A Jastrow factor for the transverse-field Ising model on a graph of seven sites and seven bonds

Each site has a spin ½ with Pauli matrices X, Y, Z, and a string is a product of these. Enclose the lowest eigenvalue E₀ of
  (a) H = −Z₁Z₂ − 4Z₂Z₃ − 2Z₃Z₄ − 2Z₃Z₅ − 2Z₄Z₆ − 2Z₅Z₆ − 4Z₆Z₇ − 4X₁ − X₂ − 5X₃ − X₄ − X₅ − 5X₆ − 5X₇
  (b) H = −2Z₁Z₂ − 4Z₂Z₃ − 4Z₃Z₄ − Z₃Z₅ − 4Z₄Z₆ − 2Z₅Z₆ − 2Z₆Z₇ − X₁ − 2X₂ − X₃ − 2X₄ − 2X₅ − 2X₆ − X₇

Bounds are rounded outwards (lower ones down, upper ones up). Percentages come from the rounded numbers as printed.

(a) Call a bond broken if its ZZ term is positive, and let ψ be the product of a factor x for each broken bond. No off-diagonal element of H is positive, so the least value of Hψ/ψ is a lower bound (Barta). Flipping a spin multiplies ψ by x for each of its bonds that breaks, and by 1/x for each that heals. Divide the size of each ZZ coupling into shares for its first and second site. Then Hψ/ψ is a sum over sites of a field term, the coefficient of X times those factors, and a bond term, the shares of the broken bonds minus those of the others. Each site can be minimized separately. Take
bond | x | shares of its two sites
1–2 | 4/5 | 3/4, 1/4
2–3 | 2/3 | 1/2, 7/2
3–4 | 3/4 | 3/2, 1/2
3–5 | 3/4 | 3/2, 1/2
4–6 | 4/5 | 0, 2
5–6 | 4/5 | 1/4, 7/4
6–7 | 3/5 | 3/2, 5/2
Each line names a site's bonds, and gives its field term plus its bond term for every pattern, in binary order with 1 for broken (00, 01, 10, 11 for two bonds):
  site 1 (1–2), x = (4/5), shares (3/4): −16/5 − 3/4, −5 + 3/4; least −17/4
  site 2 (1–2, 2–3), x = (4/5, 2/3), shares (1/4, 1/2): −8/15 − 3/4, −6/5 + 1/4, −5/6 − 1/4, −15/8 + 3/4; least −77/60
  site 3 (2–3, 3–4, 3–5), x = (2/3, 3/4, 3/4), shares (7/2, 3/2, 3/2): −15/8 − 13/2, −10/3 − 7/2, −10/3 − 7/2, −160/27 − 1/2, −135/32 + 1/2, −15/2 + 7/2, −15/2 + 7/2, −40/3 + 13/2; least −67/8
  site 4 (3–4, 4–6), x = (3/4, 4/5), shares (1/2, 0): −3/5 − 1/2, −15/16 − 1/2, −16/15 + 1/2, −5/3 + 1/2; least −23/16
  site 5 (3–5, 5–6), x = (3/4, 4/5), shares (1/2, 1/4): −3/5 − 3/4, −15/16 − 1/4, −16/15 + 1/4, −5/3 + 3/4; least −27/20
  site 6 (4–6, 5–6, 6–7), x = (4/5, 4/5, 3/5), shares (2, 7/4, 3/2): −48/25 − 21/4, −16/3 − 9/4, −3 − 7/4, −25/3 + 5/4, −3 − 5/4, −25/3 + 7/4, −75/16 + 9/4, −625/48 + 21/4; least −373/48
  site 7 (6–7), x = (3/5), shares (5/2): −3 − 5/2, −25/3 + 5/2; least −35/6
So E₀ ≥ −17/4 − 77/60 − 67/8 − 23/16 − 27/20 − 373/48 − 35/6 = −303/10 = −30.3.

For an upper bound, take these blocks side by side (unnormalized, with Z = 1 on ↑):
  3|↑⟩ + 4|↓⟩ on site 1, with ⟨X₁⟩ = 24/25, ⟨Z₁⟩ = −7/25
  |↑↑⟩ + |↑↓⟩ + 2|↓↑⟩ + 7|↓↓⟩ on sites 2 and 3, with ⟨X₂⟩ = 18/55, ⟨Z₂⟩ = −51/55, ⟨X₃⟩ = 6/11, ⟨Z₃⟩ = −9/11, ⟨Z₂Z₃⟩ = 9/11
  |↑⟩ + 5|↓⟩ on site 4, with ⟨X₄⟩ = 5/13, ⟨Z₄⟩ = −12/13
  |↑⟩ + 5|↓⟩ on site 5, with ⟨X₅⟩ = 5/13, ⟨Z₅⟩ = −12/13
  2|↑↑⟩ + 2|↑↓⟩ + 3|↓↑⟩ + 6|↓↓⟩ on sites 6 and 7, with ⟨X₆⟩ = 36/53, ⟨Z₆⟩ = −37/53, ⟨X₇⟩ = 44/53, ⟨Z₆Z₇⟩ = 27/53
A term's mean is the product of its parts' means in the blocks. This gives ⟨H⟩ = −(−7/25)·(−51/55) − 4·(9/11) − 2·(−9/11)·(−12/13) − 2·(−9/11)·(−12/13) − 2·(−12/13)·(−37/53) − 2·(−12/13)·(−37/53) − 4·(27/53) − 4·(24/25) − 18/55 − 5·(6/11) − 5/13 − 5/13 − 5·(36/53) − 5·(44/53) ≤ −26.3796.

Hence −30.3 ≤ E₀ ≤ −26.3796, a gap of 15% of the trial energy's depth below the spectrum's mean (at 0). Numerically (uncertified) E₀ ≈ −26.6405, so the lower bound has 93% of the slack.

(b) Take
bond | x | shares of its two sites
1–2 | 2/5 | 1, 1
2–3 | 3/5 | 11/4, 5/4
3–4 | 1/2 | 3/2, 5/2
3–5 | 3/5 | 1/4, 3/4
4–6 | 3/5 | 3/4, 13/4
5–6 | 2/3 | 3/2, 1/2
6–7 | 1/2 | 5/4, 3/4
The site terms are
  site 1 (1–2), x = (2/5), shares (1): −2/5 − 1, −5/2 + 1; least −3/2
  site 2 (1–2, 2–3), x = (2/5, 3/5), shares (1, 11/4): −12/25 − 15/4, −4/3 + 7/4, −3 − 7/4, −25/3 + 15/4; least −19/4
  site 3 (2–3, 3–4, 3–5), x = (3/5, 1/2, 3/5), shares (5/4, 3/2, 1/4): −9/50 − 3, −1/2 − 5/2, −18/25, −2 + 1/2, −1/2 − 1/2, −25/18, −2 + 5/2, −50/9 + 3; least −159/50
  site 4 (3–4, 4–6), x = (1/2, 3/5), shares (5/2, 3/4): −3/5 − 13/4, −5/3 − 7/4, −12/5 + 7/4, −20/3 + 13/4; least −77/20
  site 5 (3–5, 5–6), x = (3/5, 2/3), shares (3/4, 3/2): −4/5 − 9/4, −9/5 + 3/4, −20/9 − 3/4, −5 + 9/4; least −61/20
  site 6 (4–6, 5–6, 6–7), x = (3/5, 2/3, 1/2), shares (13/4, 1/2, 5/4): −2/5 − 5, −8/5 − 5/2, −9/10 − 4, −18/5 − 3/2, −10/9 + 3/2, −40/9 + 4, −5/2 + 5/2, −10 + 5; least −27/5
  site 7 (6–7), x = (1/2), shares (3/4): −1/2 − 3/4, −2 + 3/4; least −5/4
So E₀ ≥ −3/2 − 19/4 − 159/50 − 77/20 − 61/20 − 27/5 − 5/4 = −22.98.

For an upper bound, take these blocks side by side:
  |↑⟩ + 4|↓⟩ on site 1, with ⟨X₁⟩ = 8/17, ⟨Z₁⟩ = −15/17
  |↑↓⟩ + 5|↓↓⟩ on sites 2 and 3, with ⟨X₂⟩ = 5/13, ⟨Z₂⟩ = −12/13, ⟨X₃⟩ = 0, ⟨Z₃⟩ = −1, ⟨Z₂Z₃⟩ = 12/13
  |↑↓⟩ + |↓↑⟩ + 7|↓↓⟩ on sites 4 and 6, with ⟨X₄⟩ = ⟨X₆⟩ = 14/51, ⟨Z₄⟩ = ⟨Z₆⟩ = −49/51, ⟨Z₄Z₆⟩ = 47/51
  |↑⟩ + 3|↓⟩ on site 5, with ⟨X₅⟩ = 3/5, ⟨Z₅⟩ = −4/5
  |↑⟩ + 4|↓⟩ on site 7, with ⟨X₇⟩ = 8/17, ⟨Z₇⟩ = −15/17
This gives ⟨H⟩ = −2·(−15/17)·(−12/13) − 4·(12/13) − 4·(−1)·(−49/51) − (−1)·(−4/5) − 4·(47/51) − 2·(−4/5)·(−49/51) − 2·(−49/51)·(−15/17) − 8/17 − 2·(5/13) − 2·(14/51) − 2·(3/5) − 2·(14/51) − 8/17 ≤ −20.8918.

Hence −22.98 ≤ E₀ ≤ −20.8918, a gap of 10% of the trial energy's depth below the spectrum's mean (at 0). Numerically E₀ ≈ −21.0303, so the lower bound has 93% of the slack.